A moment bootstrap for the periodic Anderson model on the honeycomb lattice at n = 3/2

Spin-½ electrons move on an infinite two-dimensional lattice with sites A and B in each cell. Each site i also has a second orbital, labelled i′. Each cell's bonds, with the far end's cell offset in brackets, are A–B, B–A(1,0), B–A(0,1). Each site has three bonds.

  H = −Σ_bonds t T_ij + Σ_sites [U₂ d_i′ + ε′ n_i′ − v T_ii′],

with T_ij = Σ_σ (c†_iσ c_jσ + h.c.), n_i = n_i↑ + n_i↓ and d_i = n_i↑ n_i↓. Here t = 1, U₂ = 8, ε′ = −2 and v = 1.5. There are n = 3/2 electrons per site, or 3 per cell, and e is the ground-state energy per site. Which families of operators raise the lower bound on e most?

Bounds on e are rounded outwards (lower ones down, upper ones up). Gaps and percentages come from the rounded bounds.

For any operators O_a, the matrix ⟨O_a† O_b⟩ is positive semidefinite. The expectation values (moments) of a ground state averaged over the symmetries of H obey this. So the least energy of all symmetric moments that do, and that have the given density, is a lower bound, which a sum of squares certifies. Sites are named by position, so B10 is site B of cell (1,0). The equations of motion
  [c↑(A11), H] = −[c↑(B01) + c↑(B10) + c↑(B11)] − 1.5 c↑(A11′),
  [c↑(A00′), H] = −1.5 c↑(A00) − 2 c↑(A00′) + 8 n↓(A00′) c↑(A00′)
suggest which O to try.

Positive density matrices on single bonds, kept throughout, give e ≥ −5.0151. At that optimum the amplitudes g = ⟨c†_i↑ c_j↑⟩ around the unprimed orbital of a site, with j = i′ included, have Σg² = 3 × 0.3755² + 0.2492² ≈ 0.485, above Pauli's limit ⟨n↑⟩(1 − ⟨n↑⟩) = 0.414 × 0.586 ≈ 0.243. Operators are taken from windows: those of radius 0 and 1, counted in bonds, around the sites A00 B00 hold 2 and 6 sites. Taking as O every c_i and c†_i in the largest window gives −4.4067. That optimum has Σg² = 3 × 0.197² + 0.291² ≈ 0.201. The orbital is empty, spin up, spin down or doubly occupied with probabilities 0.391, 0.245, 0.245 and 0.119, for which Cauchy–Schwarz allows 0.245(√0.391 + √0.119)² ≈ 0.231. Adding all on-site c†cc gives −4.1838.

Upper bounds come from trial states. Uncorrelated sites, filled at random so as to minimize just the on-site terms, have energy about −3.2874. A Hartree–Fock state (local spins up to 0.33 per orbital, a net spin of 0.25 per site) gives e ≤ −3.9403. Separate strips holding 13/15 of the bonds, in matrix-product states of bond dimension 120, give e ≤ −3.9962. A gap is the distance from a lower bound to −3.9962, relative to the energy −3.2874 + 3.9962 = 0.7088 gained over the uncorrelated sites.

Each round now tries every remaining family and keeps the best. One-site operators fill the window of radius 1, and the others that of radius 0, which has 1 bond. Here a pair i, j is a bond; ñ_i = n_i − 1; b_iσ = (2n_i,−σ − 1)c_iσ; S is the spin. Adjoints and all spin components are included, and an index may be primed. A ground state also has ⟨[H, O]⟩ = 0, which is tried for number-conserving O of low degree whose equation needs no new moments. Each entry is the rise of the rounded lower bound, in percent of the distance 0.1876 from −4.1838 to the upper bound, and 0 stands for anything under 0.05.
family | new moments at first | round 1 | round 2 | round 3 | round 4 | round 5 | round 6
{n_i, n_i², S_i S_i′, c†_i c_i′, S_i, c†_i c_j} | 144 | 0 | 0 | 0 | 0 | 0 | 0
{c_i c_i, c_i c_j} | 37 | 0 | 0 | 0 | 0 | 0 | 0
ñ_i c_j | 78 | 0.7 | 0.4 | 0.3 | 0.4 | kept | kept
S_i c_j | 94 | 5.6 | kept | kept | kept | kept | kept
c†_i c_j c_j | 78 | 0.5 | 0.2 | 0.2 | 0.2 | 0.4 | kept
S_i S_j | 0 | 0 | 0 | 0 | 0 | 0 | 0
ñ_i ñ_j | 0 | 0 | 0 | 0 | 0 | 0 | 0
{c†_i b_j, b†_i b_j} | 0 | 0 | 0 | 0 | 0 | 0 | 0
S_i b_j | 94 | 0.8 | 2.2 | 0.6 | kept | kept | kept
ñ_i b_j | 78 | 0.1 | 0.2 | 0.3 | 0.3 | 0.2 | 0.2
⟨[H, O]⟩ = 0 | 0 | 2.7 | 3.7 | kept | kept | kept | kept
Once S_i c_j is in, the gain from S_i b_j grows from 0.8% to 2.2%. Most of what S_i b_j offered in round 2 is also supplied by ⟨[H, O]⟩ = 0.

In the ladder each row adds to those above it. The last columns are some uncertified means at one optimum. Sums and limits use their unrounded values.
added | moments | largest matrix | seconds for this solve alone | lower bound | gap | d_i′ | n_i′ | T_ii′ | T_ij | Σg² | its Cauchy–Schwarz limit
bonds only | 512 | 36 | 0.6 | −5.0151 | 144% | 0.010 | 0.672 | 0.997 | 1.502 | 0.485 | 0.243
c_i | 521 | 36 | 0.8 | −4.4067 | 58% | 0.008 | 0.772 | 1.163 | 0.786 | 0.201 | 0.231
on-site c†cc | 686 | 60 | 1 | −4.1838 | 26% | 0.015 | 0.750 | 1.125 | 0.742 | 0.182 | 0.234
S_i c_j | 780 | 68 | 1 | −4.1733 | 25% | 0.014 | 0.754 | 1.115 | 0.738 | 0.180 | 0.234
⟨[H, O]⟩ = 0 | 780 | 68 | 1 | −4.1664 | 24% | 0.015 | 0.751 | 1.130 | 0.727 | 0.179 | 0.234
S_i b_j | 866 | 76 | 1 | −4.1652 | 24% | 0.015 | 0.751 | 1.129 | 0.728 | 0.179 | 0.234
ñ_i c_j | 944 | 84 | 2 | −4.1644 | 24% | 0.015 | 0.751 | 1.128 | 0.728 | 0.179 | 0.234
c†_i c_j c_j | 1022 | 92 | 2 | −4.1636 | 24% | 0.015 | 0.752 | 1.126 | 0.728 | 0.179 | 0.234
ñ_i b_j | 1092 | 100 | 2 | −4.1633 | 24% | 0.015 | 0.752 | 1.126 | 0.728 | 0.179 | 0.234
all the others at once | 1403 | 100 | 3 | −4.1633 | 24% | 0.015 | 0.752 | 1.126 | 0.728 | 0.179 | 0.234

From the bound −4.1633 after round 6, leaving out c_i costs 0.4139; on-site c†cc costs 0.1174; S_i c_j costs 0.0066; ⟨[H, O]⟩ = 0 costs 0.0048; S_i b_j costs 0.0009; c†_i c_j c_j costs 0.0008; ñ_i c_j costs 0.0007; ñ_i b_j costs 0.0003.

The gap 0.1671 of the best bound splits among the terms of H by the difference of their uncertified means:
term | coefficient per site | mean in the bound | in the best trial state | part of the gap
d_i′ | 8 | 0.0151 | 0.0169 | 0.014
n_i′ | −2 | 0.7517 | 0.7618 | −0.020
T_ii′ | −1.5 | 1.1258 | 1.1381 | −0.018
T_ij | −1.5 | 0.7281 | 0.6007 | 0.191

Result: −4.1633 ≤ e ≤ −3.9962, a gap of 24%. The best mean-field energy found, −3.9403, is too high by 0.0559 to 0.2230.